Laser alignment of dichloro(dimethyl)silane at 20 GW/cm²

Treat dichloro(dimethyl)silane (SMILES C[Si](C)(Cl)Cl) as a rigid rotor with polarizabilities 12.13, 11.55 and 11.24 Å³ along its principal axes of inertia a, b and c (B3LYP/def2-SVPD), in a linearly polarized, nonresonant laser. With no angular momentum about the polarization, a state is a function of the polarization's direction n = (x, y, z) in that frame. In GHz, with L = −i n×∇ on the unit sphere, rounded rotational constants, a coupling of 0.3163 per Å³·GW/cm² and an isotropic shift dropped,

H = 2.53 L_x² + 1.78 L_y² + 1.57 L_z² − 5.63x² − 1.96y².

Ignoring nuclear spin, bound the ground level E, the distance δ to the lowest level that is odd under n → −n, and the alignment ⟨x²⟩. All claims are about this model, not about experiment.

Bounds, including derived ones, are rounded outwards (lower ones down, upper ones up). Percentages come from the printed numbers.

Write X = x², Y = y² and Z = z², so that X + Y + Z = 1. Since ‖(iL_x − w·yz)ψ‖² ≥ 0, L_x² ≥ w(Z − Y) − w²YZ for any real w, and cyclically for the other axes. The choices w = (−0.208, 1.018, −0.821) give

2.53 L_x² ≥ −0.52624(Z − Y) − 0.10945792YZ,
1.78 L_y² ≥ 1.81204(X − Z) − 1.84465672ZX,
1.57 L_z² ≥ −1.28897(Y − X) − 1.05824437XY,

so H ≥ U ≈ −2.529X − 2.7227Y − 2.3383Z − 0.1095YZ − 1.8447ZX − 1.0582XY. A quadratic on a triangle is lowest at a corner, or at a stationary point of an edge or of the inside. The corners give −2.5290, −2.7227 and −2.3383, and the stationary points −2.8997 at (0.552, 0, 0.448) and −2.8993 at (0.408, 0.592, 0). Hence E ≥ −2.900, where the potential alone gives −5.63.

The table shows what each square is worth, with the other w's optimized again. If the w's add to zero, U is the local energy of the exponential of a quadratic form, as in Barta's method. Slack is the distance to the best upper bound below, −2.74715731, relative to the zero-point energy 2.88.

choice | bound | slack
all three free | −2.900 | 5.3%
sum zero: (−0.204, 1.02, −0.816) | −2.901 | 5.3%
without 2.53 L_x² | −2.957 | 7.3%
without 1.78 L_y² | −3.416 | 23%
without 1.57 L_z² | −3.301 | 19%

Here the third free parameter gains almost nothing over Barta's form.

From above, a constant has energy −7.59/3, so E ≤ −2.530, too high by 7.5% of the zero-point energy. To converge, keep the spherical harmonics of one parity up to degree J (Ritz's upper bound), and among the rest replace the potential by −5.63. That lowers H and leaves only degree J + 2 coupled, while higher degrees lie above 1.57(J + 4)(J + 5) − 5.63.

J (even, odd) | E | odd level | δ | time
0, 1 | [−2.82, −2.53] | [−0.53, −0.41] | [2.00, 2.41] | 8 ms
2, 3 | [−2.7473, −2.7461] | [−0.50903, −0.50886] | [2.2370, 2.2385] | 10 ms
4, 5 | [−2.74715799, −2.74715731] | [−0.509018998, −0.509018940] | [2.23813, 2.23814] | 10 ms

This passes the three squares at J = 0. Without the laser δ would be 3.35, so it is now 0.67 of that. E is concave in the coefficient 5.63 of −x², with slope −⟨x²⟩. It is at least −2.721816 at 5.57 and −2.772577 at 5.69, and at most −2.747157 midway. So (−2.721816 + 2.747157)/0.06 ≤ ⟨x²⟩ ≤ (−2.747157 + 2.772577)/0.06, and the a axis of dichloro(dimethyl)silane has 0.4223 ≤ ⟨x²⟩ ≤ 0.4237. The last Ritz state has means (0.423, 0.301, 0.276) for (X, Y, Z), uncertified.

Gaps and ratios use the printed bounds unless stated. Intermediate decimals and uncertified values are each rounded from full precision.